A two-dimensional donor in a disc with a harmonic potential: local-energy bounds

In effective atomic units, H = −½∇² − 2/r + 0.125r² acts in the 2D continuum region r < 2, with ψ = 0 at r = 2. States go as e^(imφ). Bound E, the lowest level with m = −1, from both sides. Levels are counted within that sector.

Bounds, including intermediate ones, are rounded outwards (lower ones down, upper ones up). Gaps and shortfalls come from the printed numbers.

The term 0.125r² is at least 0. Removing the wall at r = 2 lowers every level, to the Coulomb level n = 1 + 1/2 = 3/2, so E ≥ −2²/(2·1.5²) ≥ −0.8889. A share 0.7 of the kinetic energy holds −2/r above its level n = 3/2, −(8/9)/0.7. The other 0.3 sees the empty cavity, whose lowest level exceeds 1.835, so E ≥ 0.3·1.835 − (8/9)/0.7 ≥ −0.7194. The tangent 2/r ≤ (15/32)/r² + 32/15 turns the empty cavity's Bessel order 1 into 1/4. That function's first positive zero exceeds 2.78, so E ≥ 2.78²/8 − 32/15 ≥ −1.168.

Put r = 2x and write the radial function as r f(x). On 0 < x < 1,
  Hf = [−x f″ − 3f′ − (8 − 4x³)f]/(8x).
The boundary condition is f(1) = 0. If f > 0 inside, E lies between the extremes of the local energy e = Hf/f (Barta). For e to stay finite, f needs f′(0) = −(8/3)f(0) (the cusp) and f″(1) = −3f′(1).

For f = a₀ + a₁x + a₂x² + a₃x³ that means 8a₀ + 3a₁ = 0, a₀ + a₁ + a₂ + a₃ = 0 and 3a₁ + 8a₂ + 15a₃ = 0, so f = 21 − 56x + 51x² − 16x³ = (1 − x)(21 − 35x + 16x²). Then e = (10 − 32x + 21x² − 35x³ + 16x⁴)/(42 − 70x + 32x²), which is least at x = 1 and greatest at x = 0, so −5 ≤ E ≤ 5/21.

Degree 4 allows:
  f = (1 − x)(12 − 20x + 13x² − 3x³) = 12 − 32x + 33x² − 16x³ + 3x⁴,
  f′ = −32 + 66x − 48x² + 12x³,
  f″ = 66 − 96x + 36x²,
  8x·Hf = −8x − 24x² + 104x³ − 152x⁴ + 132x⁵ − 64x⁶ + 12x⁷,
  e = (−2 − 8x + 18x² − 20x³ + 13x⁴ − 3x⁵)/(24 − 40x + 26x² − 6x³).
Expand both polynomials in x^j(1 − x)^(5 − j):
j | numerator | denominator | ratio
0 | −2 | 24 | −0.083
1 | −18 | 80 | −0.225
2 | −34 | 106 | −0.321
3 | −34 | 72 | −0.472
4 | −15 | 26 | −0.577
5 | −2 | 4 | −0.500
The denominators are positive, so f has no other zero and e is a weighted mean of the ratios. Rows 4 and 0 prove −0.577 ≤ E ≤ −0.083.

Degree 6 does better:
  f = (1 − x)(87 − 145x + 113x² − 55x³ + 20x⁴ − 4x⁵) = 87 − 232x + 258x² − 168x³ + 75x⁴ − 24x⁵ + 4x⁶,
  f′ = −232 + 516x − 504x² + 300x³ − 120x⁴ + 24x⁵,
  f″ = 516 − 1008x + 900x² − 480x³ + 120x⁴,
  8x·Hf = −208x + 456x² − 108x³ − 688x⁴ + 1032x⁵ − 704x⁶ + 300x⁷ − 96x⁸ + 16x⁹,
  e = (−52 + 62x + 35x² − 137x³ + 121x⁴ − 55x⁵ + 20x⁶ − 4x⁷)/(174 − 290x + 226x² − 110x³ + 40x⁴ − 8x⁵).
Expand both polynomials in x^j(1 − x)^(7 − j):
j | numerator | denominator | ratio
0 | −52 | 174 | −0.2989
1 | −302 | 928 | −0.3254
2 | −685 | 2140 | −0.3201
3 | −852 | 2760 | −0.3087
4 | −657 | 2150 | −0.3056
5 | −326 | 1016 | −0.3209
6 | −92 | 272 | −0.3382
7 | −10 | 32 | −0.3125
Rows 6 and 0, rounded outwards, prove −0.3383 ≤ E ≤ −0.2988. Subdivision sharpens that to −0.3239 ≤ E ≤ −0.2988, with e least near x = 0.87.

The next level in the sector is Δ ≈ 3.91 higher. Polynomials fitted to flatten e about a numerical solution's energy, checked exactly, give:
degree | lower | upper | gap/Δ | seconds
5 | −0.337 | −0.285 | 0.013 | 0.007
7 | −0.3165 | −0.3148 | 4.3e-4 | 0.009
9 | −0.315628 | −0.315614 | 3.6e-6 | 0.01
11 | −0.31562137 | −0.31562110 | 6.9e-8 | 0.02

At E ≈ −0.3156 the eigenfunction's series begins 1 − 2.67x + 2.98x² − 2.04x³ + 1.16x⁴ − 0.717x⁵, and f/87 begins 1 − 2.67x + 2.97x² − 1.93x³ + 0.862x⁴ − 0.276x⁵. The printed f of degree 6 has ⟨r⟩ ≈ 0.9273, against 0.9275 for the eigenfunction (both uncertified). Its bounds are 0.0064 Δ apart, while its mean energy is only 1.5e-7 Δ above E (from unrounded values). The comparison bounds fall short of the best upper bound by 0.15 Δ (free atom), 0.10 Δ (shared kinetic energy) and 0.22 Δ (inverse-square tangent).

Local-energy bounds on the lowest level at four values of m:
m | lower | upper
0 | −7.9883 | −7.9882
1 | −0.3157 | −0.3156
2 | 1.7058 | 1.7059
3 | 3.7202 | 3.7203
So E lies above the lowest level of m = 0, and below every level of m = 2 and 3.